Casimir inequalities for the spin-(1, ½, 5/2) Heisenberg period-three chain

Each cell n ∈ ℤ has spins aₙ, bₙ and cₙ of lengths 1, ½ and 5/2 (ħ = 1), and

H = Σₙ [4 aₙ·bₙ + 2 bₙ·cₙ + cₙ·aₙ₊₁].

Bound the ground-state energy per cell, e, in exact rationals by adding angular momenta.

Bounds and percentage ranges are rounded outwards (lower ends down, upper ends up), but a fraction's decimal after ≈ is rounded to the nearest. The gap and percentages come from the printed bounds.

Averaged over n, let x = ⟨aₙ·bₙ⟩, y = ⟨bₙ·cₙ⟩ and z = ⟨cₙ·aₙ₊₁⟩, so that e = 4x + 2y + z. A block here is two groups of spins, with one coupling inside each and one between them. The pairs in a group of total length A add up to [A(A + 1) − Σs(s + 1)]/2, and groups of lengths A ≥ B have a scalar product in [−B(A + 1), AB]. A block's lowest level is a linear inequality on the means, and a linear program combines these.

Single bonds give x ≥ −1, y ≥ −7/4 and z ≥ −7/2, so e ≥ −4 − 7/2 − 7/2 = −11.

Blocks of three spins:
- b₁·(a₁ + c₁) ≥ −½×(7/2 + 1), so x + y ≥ −9/4 (the last optimum had −11/4).
- a₂·(c₁ + b₂) ≥ −1×(3 + 1), so x + z ≥ −4 (was −9/2).
Then e = x + 2(x + y) + (x + z) ≥ −1 − 9/2 − 4 = −19/2 = −9.5. An optimal point is x = −1, y = −5/4, z = −3. Such blocks of four, five or six gain nothing in x, y and z alone.

All two-group blocks of up to six among seven consecutive spins (ordered a₁, b₁, c₁, a₂, …), with 18 unknowns, stay at −19/2.

From above, take products of blocks in which two groups at full length are coupled to their least total spin. The projection theorem gives the moments, and a bond between blocks has their product. Periods of 1, 2 and 3 cells were searched.
- Single spins, repeated every two cells: point a₁, c₁, b₂ up and b₁, a₂, c₂ down. Then x = −1/2, y = −5/4 and z = −5/2, so e ≤ −7.
- Pairs, repeated every two cells: couple c₁ with b₁ to total spin 2, pointing up, so that ⟨b₁·c₁⟩ = −7/4, ⟨cᶻ₁⟩ = 7/3 and ⟨bᶻ₁⟩ = −1/3; likewise c₂ with b₂, pointing down; point a₁ up and a₂ down. Then x = −1/3, y = −7/4 and z = −7/3, so e ≤ −43/6 ≈ −7.1667.
- Up to five spins, repeated every two cells: couple a₁ + c₁ (spin 7/2) with b₁ to total spin 3, pointing up, so that ⟨a₁·b₁⟩ = −9/14, ⟨b₁·c₁⟩ = −45/28, ⟨aᶻ₁⟩ = 27/28, ⟨cᶻ₁⟩ = 135/56 and ⟨bᶻ₁⟩ = −3/8; likewise a₂ + c₂ with b₂, pointing down. Then x = −9/14, y = −45/28 and z = −3645/1568, so e ≤ −12717/1568 ≈ −8.1103.

Numerically, locally translation-invariant density matrices on 7 spins certify e ≥ −8.992 (3 s for the best cluster tried), and a matrix-product state of bond dimension 32 certifies e ≤ −8.935 (3 s). The gap between the rational bounds −19/2 and −12717/1568 is 1.39, about 16% of |e| ≈ 8.935. By the numerical bounds, the rational lower bound's own error is 36 to 41% of that gap.

The matrix-product state has x = −0.7125, y = −1.4575 and z = −3.1707 (uncertified). Its excess over −19/2 is the sum of each inequality's slack times its multiplier:

inequality | slack | multiplier | product
x ≥ −1 | 0.2875 | 1 | 0.2875
x + y ≥ −9/4 | 0.0800 | 2 | 0.1600
x + z ≥ −4 | 0.1168 | 1 | 0.1168

These products, from the rounded means, add up to 0.5643.

With coupling J on the z bonds, e = 4x + 2y + Jz. The inequalities above give:

J | optimal x, y, z | e ≥
0 to 2 | −1, −5/4, −3 | −13/2 − 3J
2 to 16 | −1/2, −7/4, −7/2 | −11/2 − (7/2)J